Beyond T2 with three-electron density matrices: carbonyl selenide (OCSe) with C–Se at 2.9 Å, (8e, 8o)

The model geometry is linear, with these bond lengths in Å: C–O 1.15; C–Se 1.71. From there C–Se is set to 2.9 Å, the pieces moving rigidly. H is the Coulomb Hamiltonian of 8 electrons in the 8 natural orbitals of a ¹A₁ CASSCF/def2-SVP solution, with 20 inner orbitals (11 a₁, 1 a₂, 4 b₁, 4 b₂) kept full. This finite model is defined by its integrals in double precision, and its lower bounds say nothing about the continuum.

Orbitals (C2v labels; main atomic weights; outer means beyond the valence shells):
1 (a₁): σ(C–O); O 2p 50%, C 2s 47%
2 (a₁): σ(C–O, C–Se); C 2p 50%, C 2s 23%
3 (b₁), 4 (b₂): π(C–O); O 2p 72%, C 2p 27%
5 (b₁), 6 (b₂): π*(C–O); C 2p 68%, O 2p 26%
7 (a₁): σ*(C–O); C 2p 37%, O 2p 17%, C 2s 16%, non-valence 14%
8 (a₁): outer C sσ

The determinant Φ with occupations |22220000⟩ lies at −2512.1011 hartree. E is H's lowest singlet eigenvalue, in millihartree (mEh) from there, and −E will be called the correlation energy. How much of the gap that the two-electron conditions leave do the four three-electron conditions close, and which of them matter?

Energy bounds are rounded outwards (lower ones down, upper ones up). The gaps and percentages that follow come from the printed numbers, except the last sentence's shares, which are rounded to add up to 100%.

⟨H⟩ is linear in the one- and two-electron density matrices (the moments), so its minimum under conditions that every state obeys is a lower bound, here certified in interval arithmetic. The minimizing moments are called the optimum. With annihilators a, occupations n = a†a and their total N, ⟨B†B⟩ ≥ 0 for any linear combination B of monomials aa (D), a†a† (Q) or a†a (G). For aaa (T1) or a†aa (T2), the three-electron terms cancel in ⟨B†B + BB†⟩ ≥ 0. The moments are spin-invariant, and obey the sum rules ⟨X(N − 8)⟩ = ⟨XS_z⟩ = 0 for X = 1 or a†a.

Full CI (492 ¹A₁ functions) gives a state Ψ with the leading weights |22220000⟩ 0.932, |22111100⟩ 0.016, |22022000⟩ 0.011, |22200200⟩ 0.011, |21121010⟩ 0.0036, |21210110⟩ 0.0036. Ψ proves E ≤ −150.2699 and is numerically exact, so a lower bound's gap to that is its own slack. With two-electron moments alone:
conditions | E ≥ | gap | gap over −E | seconds
DQG | −163.07 | 12.8001 | 8.5% | 0.2
DQG+T1 | −155.95 | 5.6801 | 3.8% | 0.4
DQG+T1+T2 | −151.062 | 0.7921 | 0.53% | 2.3

T1 and T2 each ask only that a sum of two squares be positive. With three-electron moments as further unknowns, each square can be held positive alone: ⟨B†B⟩ ≥ 0 for B of type aaa (D3) and a†a†a† (Q3), which add up to T1, and a†aa (E3) and a†a†a (F3), which add up to T2. The sum rules, now also with X = a†a†aa, tie the 56 electron triples to the 28 pairs. The unknowns grow from 352 to 4,488, and the new conditions are matrices of these sizes, by spatial symmetry.
operators | a₁ | a₂ | b₁ | b₂
D3, Q3, spin 1/2 | 52 | 32 | 42 | 42
D3, Q3, spin 3/2 | 12 | 16 | 14 | 14
E3, F3, spin 1/2 | 160 | 96 | 128 | 128
E3, F3, spin 3/2 | 64 | 48 | 56 | 56

Each line below adds some of them to DQG+T1+T2. An eigenvalue is the least value of a condition's mean square over B with coefficients of norm 1, and the last column has those below −10⁻⁵ of the conditions left out, at the optimum found. That optimum is uncertified. Its three-electron moments do not enter ⟨H⟩ and need not be unique, so one violated inequality can sometimes be mended at no cost, even where the whole condition cannot.
added | E ≥ | gap over −E | share of the DQG+T1+T2 gap closed | seconds | eigenvalues
D3 and Q3 | −151.062 | 0.53% | 0% | 72 | E3 −0.0066, F3 −0.0070
E3 | −150.482 | 0.14% | 73% | 73 | Q3 −0.00055, F3 −0.00082
F3 | −150.4037 | 0.089% | 83% | 74 | D3 −0.00016, Q3 −0.00002, E3 −0.00035
E3 and F3 | −150.3182 | 0.032% | 94% | 83 | D3 −0.00001, Q3 −0.00001
all four | −150.3165 | 0.031% | 94% | 84 | –

With D3 and Q3, the optimum violates F3, for example on orbitals 3, 4 [π(C–O)] and 7 [σ*(C–O)]. For B = a†₃↑a†₄↑a₇↓, B†B = (1−n₃↑)(1−n₄↑)n₇↓ = n₇↓ − n₃↑n₇↓ − n₄↑n₇↓ + n₃↑n₄↑n₇↓ has the mean 0.00031 in Ψ, but −0.00011 in that optimum. T2 lets this pass, because the optimum's ⟨BB†⟩ is about 0.95, which makes up for it. Imposing this inequality alone gains next to nothing.

With E3, the optimum violates F3, for example on orbitals 3, 4 [π(C–O)] and 5, 6 [π*(C–O)]. Take B₁ = a†₅↑a†₆↑a₄↓, B₂ = a†₃↑a†₆↑a₄↓, B₃ = a†₃↑a†₆↑a₆↓ and B₄ = a†₃↑a†₄↑a₆↓.
rounded mean of | Ψ | optimum
B₁†B₁ = n₄↓(1−n₅↑)(1−n₆↑) = n₄↓ − n₄↓n₅↑ − n₄↓n₆↑ + n₄↓n₅↑n₆↑ | 0.944612 | 0.944338
B₂†B₂ = (1−n₃↑)n₄↓(1−n₆↑) | 0.015039 | 0.015021
B₃†B₃ = (1−n₃↑)(1−n₆↑)n₆↓ | 0.005444 | 0.005443
B₄†B₄ = (1−n₃↑)(1−n₄↑)n₆↓ | 0.000821 | 0.000905
B₁†B₂ = −n₄↓(1−n₆↑)a†₃↑a₅↑ | −0.002556 | −0.002596
B₁†B₃ = −(1−n₆↑)a†₃↑a†₄↓a₆↓a₅↑ | 0.069921 | 0.069959
B₁†B₄ = a†₄↓a₆↑a₅↑a†₃↑a†₄↑a₆↓ = a†₃↑a†₄↑a†₄↓a₆↓a₆↑a₅↑ | 0.010065 | 0.010252
B₂†B₃ = (1−n₃↑)(1−n₆↑)a†₄↓a₆↓ | −0.001446 | −0.001459
B₂†B₄ = −(1−n₃↑)a†₄↑a†₄↓a₆↓a₆↑ | 0.003126 | 0.003277
B₃†B₄ = −(1−n₃↑)n₆↓a†₄↑a₆↑ | 0.000544 | 0.000592
For B = B₁ − 7B₂ − 17B₃ + 25B₄, the last column gives ⟨B†B⟩ = 0.944338 + 49×0.015021 + 289×0.005443 + 625×0.000905 + 14×0.002596 − 34×0.069959 + 50×0.010252 − 238×0.001459 − 350×0.003277 − 850×0.000592 = −0.008035, against 0.029036 in Ψ. T2 lets this pass, because the optimum's ⟨BB†⟩ is about 555, which makes up for it. Imposing this 4×4 block alone gains next to nothing.

With F3, the optimum violates E3, for example on orbitals 1 [σ(C–O)], 3 [π(C–O)], 5 [π*(C–O)], 7 [σ*(C–O)] and 8 [outer C sσ]. Take B₁ = a†₃↓a₇↑a₁↑, B₂ = a†₇↓a₈↑a₅↑ and B₃ = a†₅↓a₈↑a₇↑.
rounded mean of | Ψ | optimum
B₁†B₁ = n₁↑(1−n₃↓)n₇↑ = n₁↑n₇↑ − n₁↑n₃↓n₇↑ | 0.001546 | 0.001573
B₂†B₂ = n₅↑(1−n₇↓)n₈↑ | 0.000267 | 0.000231
B₃†B₃ = (1−n₅↓)n₇↑n₈↑ | 0.000120 | 0.000111
B₁†B₂ = a†₁↑a†₇↑a₃↓a†₇↓a₈↑a₅↑ = −a†₁↑a†₇↑a†₇↓a₈↑a₅↑a₃↓ | −0.000102 | −0.000106
B₁†B₃ = −n₇↑a†₁↑a†₅↓a₈↑a₃↓ | −0.000345 | −0.000349
B₂†B₃ = −n₈↑a†₅↑a†₅↓a₇↓a₇↑ | −0.000015 | −0.000090
For B = B₁ + 2B₂ + 4B₃, the last column gives ⟨B†B⟩ = 0.001573 + 4×0.000231 + 16×0.000111 − 4×0.000106 − 8×0.000349 − 16×0.000090 = −0.000383, against 0.001126 in Ψ. T2 lets this pass, because the optimum's ⟨BB†⟩ is about 0.34, which makes up for it. Imposing this 3×3 block alone gains next to nothing.

The optima can be compared with Ψ. In this selection, n with no arrow counts both spins, and S is an orbital's spin.
rounded mean of | Ψ | all four | DQG+T1+T2 | DQG
n₁ | 1.982 | 1.982 | 1.982 | 1.977
n₂ | 1.976 | 1.976 | 1.976 | 1.972
n₃, n₄ | 1.950 | 1.950 | 1.949 | 1.942
n₅, n₆ | 0.053 | 0.053 | 0.054 | 0.061
n₇ | 0.021 | 0.021 | 0.022 | 0.023
n₈ | 0.013 | 0.013 | 0.013 | 0.022
a†₅↑a†₅↓a₃↓a₃↑ | −0.107 | −0.107 | −0.108 | −0.112
a†₈↑a†₈↓a₂↓a₂↑ | −0.049 | −0.049 | −0.049 | −0.074
a†₇↑a†₇↓a₂↓a₂↑ | −0.036 | −0.036 | −0.037 | −0.045
S₃·S₅ | −0.016 | −0.016 | −0.015 | −0.015
S₂·S₇ | −0.006 | −0.006 | −0.006 | −0.007

So −150.3165 ≤ E ≤ −150.2699. The three-electron conditions divide the gap by about 0.7921/0.0466 = 17, for 37 times the run time. What is left is the sum of the certificate's squares in Ψ. In the one found, before rounding, F3 holds 52%, E3 holds 42%, Q3 holds 5% and the others 1%.